The saturation field of the spin-1 Heisenberg J₁–J₂ chain with four-spin exchange

Each site n ∈ ℤ has a spin Sₙ of length 1 (ħ = 1), and

H = H₀ − h Sᶻ_total, with H₀ = Σₙ [Sₙ·Sₙ₊₁ + Sₙ·Sₙ₊₂ − 0.25 (Sₙ·Sₙ₊₁)(Sₙ₊₂·Sₙ₊₃)].

Bracket h_sat, the least h at which the polarized state is a ground state.

Bounds are rounded outwards (lower ones down, upper ones up). Excesses come from the printed numbers, and the one after “up to” is rounded up.

The polarized state has ⟨H₀⟩ = 2 × 1 − 0.25 × 1 = 1.75 per site. A magnon (one spin lowered by a step) of momentum k costs h + T(k), with T(k) = −3 + cos k + 2 cos 2k.

With u = cos k, h + T = h + 4u² + u − 5. This is h at k = 0 and h − 2 at k = π. Over all k, the largest root in h occurs at cos k = −1/8. Below it a magnon lowers the energy, so h_sat ≥ h₁ = 5.0625, where h + T = 4(u + 0.125)².

N magnons that change H₀ by E prove h_sat ≥ −E/N. A site named twice is lowered twice. On Bloch sums of the magnon pairs S₁S₂, S₁S₄, S₁S₆ and S₁S₈ with momentum π, H₀ changes by [[−7.75, 2.25, 0, 0], [2.25, −6.25, 2, 0], [0, 2, −6, 2], [0, 0, 2, −6]], with lowest level at most −9.9359, so h_sat ≥ 4.9679, not yet above h₁. Each row below limits the span from the first magnon to the last, in sites, which cramps the larger N.

N | greatest span | states | momentum | mean span | h_sat ≥ | above h₁?
2 | 48 | 49 | 0.93π | 14.1 | 5.0580 | no
3 | 24 | 324 | 0.41π | 12.4 | 5.0335 | no
4 | 12 | 430 | 0 | 8.2 | 4.8720 | no
5 | 8 | 378 | 0.62π | 6.4 | 4.4510 | no
6 | 6 | 216 | 0 | 5.5 | 3.8717 | no

From above, H is the sum of the translates of

K = (1/3) (S₁·S₂ + S₂·S₃ + S₃·S₄) + (1/2) (S₁·S₃ + S₂·S₄) − (1/4) (S₁·S₂)(S₃·S₄) − h[(1/4) (Sᶻ₁ + Sᶻ₂ + Sᶻ₃ + Sᶻ₄)],

whose polarized state lies below all its states with 1, 2, 3 and 4 magnons beyond h ≈ 5.80104, 5.573, 5.174 and 4.608 respectively (no larger number needs more than the highest of these), so h_sat ≤ 5.802. Longer runs of sites, and added terms that cancel between translates, give these upper bounds:

cluster | equal shares | best terms added | excess over 5.0625 | time
S₁…S₄ | 5.802 | 5.25001 | 3.7% | 0.1 s
S₁…S₅ | 6.096 | 5.184 | 2.4% | 0.2 s

So 5.0625 ≤ h_sat ≤ 5.184, which leaves open an excess of up to 2.4% over h₁. The upper bound comes from the row S₁…S₅, by a separate certificate that is not printed.

With coupling g on (Sₙ·Sₙ₊₁)(Sₙ₊₂·Sₙ₊₃), and 2, 3 and 4 magnons kept within spans of only 32, 16 and 10 sites, which can understate or hide their binding:

g | h₁ | reached at | from 2 to 4 magnons | best upper bound on S₁…S₅
−0.125 | 361/64 ≈ 5.6406 | cos k = −3/16 | not needed | 5.6407
−0.375 | 289/64 ≈ 4.5156 | cos k = −1/16 | 4.6548 (N = 2) | 4.9330
−0.5 | 4 | cos k = 0 | 4.3138 (N = 4) | 4.6878
−0.75 | 3.0625 | cos k = 1/8 | 3.9330 (N = 4) | 4.6174
−1 | 2.25 | cos k = 1/4 | 3.6119 (N = 4) | 4.6614